A local energy with a node for a Morse-like well

(a) A particle on the line has H = −d²/dx² + V with V = (1/4)e^(−3x) − 4e^(−x) (ħ²/2m = 1). E₀ < E₁ < … are its levels. Bound the excited level E₁.
(b) As in (a), with V = (1/4)e^(−3x) − 6e^(−x).
(c) As in (a), with V = (1/4)e^(−3x) − 16e^(−x).

Bounds are rounded outwards (lower ones down, upper ones up). Gaps and percentages come from the rounded numbers as printed.

(a) Put y = e^(−x) > 0, so that y′ = −y and V = y³/4 − 4y.

Let ξ = P exp(−∫W dx) have one node. States that vanish at ξ's node form a subspace of codimension one, on which Barta's argument works on each side, so E₁ ≥ inf U with U = Hξ/ξ = V + W′ − W² + (2WP′ − P″)/P. W is chosen to cancel the pole, and primes mean d/dx.

Take P = y − 3/2 and W = 1 − y. Then
  2WP′ − P″ = 2y² − 3y = 2y(y − 3/2)
  V + W′ − W² = y³/4 − y² − y − 1
  U = y³/4 − y² + y − 1
  U + 1 = y³/4 − y² + y = (1/4)y(y − 2)² ≥ 0
so E₁ ≥ −1.

Upper bound. The eigenvalues of H on any two-dimensional subspace, its Ritz values, lie above E₀ and E₁ in turn. Take φ = y e^(−4y/3) and the orthogonal χ = (y − 3/4)φ. Matrix elements are taken as (g, Hh) = ∫(g′h′ + Vgh). Averaging over the normalized φ², ⟨yⁿ⁺¹⟩/⟨yⁿ⟩ = 3(n + 2)/8, so ⟨y⟩ = 3/4, ⟨y²⟩ = 27/32, ⟨y³⟩ = 81/64, ⟨y⁴⟩ = 1215/512 and ⟨y⁵⟩ = 10935/2048. Then
  (φ, Hφ) = ⟨y³/4 + 16y²/9 − 20y/3 + 1⟩ = 81/256 + 3/2 − 5 + 1 = −559/256
  (φ, Hχ) = ⟨y⁴/4 + 229y³/144 − 28y²/3 + 7y − 3/4⟩ = 1215/2048 + 2061/1024 − 63/8 + 21/4 − 3/4 = −1575/2048
  (χ, Hχ) = ⟨y⁵/4 + 101y⁴/72 − 759y³/64 + 17y² − 27y/4 + 9/16⟩ = 10935/8192 + 13635/4096 − 61479/4096 + 459/32 − 81/16 + 9/16 = −4113/8192
  ‖χ‖² = ⟨y² − 3y/2 + 9/16⟩ = 27/32 − 9/8 + 9/16 = 9/32
The Ritz values solve (E + 559/256)(E + 457/256) = 275625/131072, so E₀ ≤ −127/64 − √((51/256)² + 275625/131072) < −3.44 and E₁ ≤ −127/64 + √((51/256)² + 275625/131072) < −0.52.

So −1.00 ≤ E₁ ≤ −0.52, a gap of 16% of the spacing E₁ − E₀ (2.96). Numerically (uncertified) E₁ ≈ −0.557. On the same scale the lower bound misses it by 15%, and the upper by 1.3%.

(b) Put y = e^(−x) > 0, so that y′ = −y and V = y³/4 − 6y.

Take P = y − 2 and W = 19/10 − 6y/5. Then
  2WP′ − P″ = 12y²/5 − 24y/5 = (12y/5)(y − 2)
  V + W′ − W² = y³/4 − 36y²/25 − 6y/25 − 361/100
  U = y³/4 − 36y²/25 + 54y/25 − 361/100
  U + 29/8 = y³/4 − 36y²/25 + 54y/25 + 3/200 = (1/4)y(y − 72/25)² + 54y/625 + 3/200 ≥ 0
so E₁ ≥ −29/8 > −3.63.

Upper bound. Take φ = y² e^(−4y/3) and the orthogonal χ = (y − 3/2)φ. Averaging over the normalized φ², ⟨yⁿ⁺¹⟩/⟨yⁿ⟩ = 3(n + 4)/8, so ⟨y⟩ = 3/2, ⟨y²⟩ = 45/16, ⟨y³⟩ = 405/64, ⟨y⁴⟩ = 8505/512 and ⟨y⁵⟩ = 25515/512. Then
  (φ, Hφ) = ⟨y³/4 + 16y²/9 − 34y/3 + 4⟩ = 405/256 + 5 − 17 + 4 = −1643/256
  (φ, Hχ) = ⟨y⁴/4 + 101y³/72 − 46y²/3 + 23y − 6⟩ = 8505/2048 + 4545/512 − 345/8 + 69/2 − 6 = −3267/2048
  (χ, Hχ) = ⟨y⁵/4 + 37y⁴/36 − 901y³/48 + 51y² − 87y/2 + 9⟩ = 25515/2048 + 34965/2048 − 121635/1024 + 2295/16 − 261/4 + 9 = −2115/1024
  ‖χ‖² = ⟨y² − 3y + 9/4⟩ = 45/16 − 9/2 + 9/4 = 9/16
The Ritz values solve (E + 1643/256)(E + 235/64) = 1185921/262144, so E₀ ≤ −2583/512 − √((703/512)² + 1185921/262144) < −7.57 and E₁ ≤ −2583/512 + √((703/512)² + 1185921/262144) < −2.51.

So −3.63 ≤ E₁ ≤ −2.51, a gap of 22% of the spacing E₁ − E₀ (5.04). Numerically (uncertified) E₁ ≈ −2.560. On the same scale the lower bound misses it by 21%, and the upper by 0.99%.

(c) Put y = e^(−x) > 0, so that y′ = −y and V = y³/4 − 16y.

Take P = y − 4 and W = 11/2 − 3y/2. Then
  2WP′ − P″ = 3y² − 12y = 3y(y − 4)
  V + W′ − W² = y³/4 − 9y²/4 + 2y − 121/4
  U = y³/4 − 9y²/4 + 5y − 121/4
  U + 31 = y³/4 − 9y²/4 + 5y + 3/4 = (1/4)y(y − 14/3)² + (1/12)(y − 3)² + y/18 ≥ 0
so E₁ ≥ −31.

Upper bound. Take φ = y⁷ e^(−2y) and the orthogonal χ = (y − 7/2)φ. Averaging over the normalized φ², ⟨yⁿ⁺¹⟩/⟨yⁿ⟩ = (n + 14)/4, so ⟨y⟩ = 7/2, ⟨y²⟩ = 105/8, ⟨y³⟩ = 105/2, ⟨y⁴⟩ = 1785/8 and ⟨y⁵⟩ = 16065/16. Then
  (φ, Hφ) = ⟨y³/4 + 4y² − 44y + 49⟩ = 105/8 + 105/2 − 154 + 49 = −315/8
  (φ, Hχ) = ⟨y⁴/4 + 25y³/8 − 60y² + 210y − 343/2⟩ = 1785/32 + 2625/16 − 1575/2 + 735 − 343/2 = −133/32
  (χ, Hχ) = ⟨y⁵/4 + 9y⁴/4 − 1167y³/16 + 435y² − 931y + 2401/4⟩ = 16065/64 + 16065/32 − 122535/32 + 45675/8 − 6517/2 + 2401/4 = −1603/64
  ‖χ‖² = ⟨y² − 7y + 49/4⟩ = 105/8 − 49/2 + 49/4 = 7/8
The Ritz values solve (E + 315/8)(E + 229/8) = 2527/128, so E₀ ≤ −34 − √((43/8)² + 2527/128) = −34 − 5√498/16 < −40.97 and E₁ ≤ −34 + √((43/8)² + 2527/128) = 5√498/16 − 34 < −27.02.

So −31.00 ≤ E₁ ≤ −27.02, a gap of 29% of the spacing E₁ − E₀ (13.9). Numerically (uncertified) E₁ ≈ −27.203. On the same scale the lower bound misses it by 27%, and the upper by 1.3%.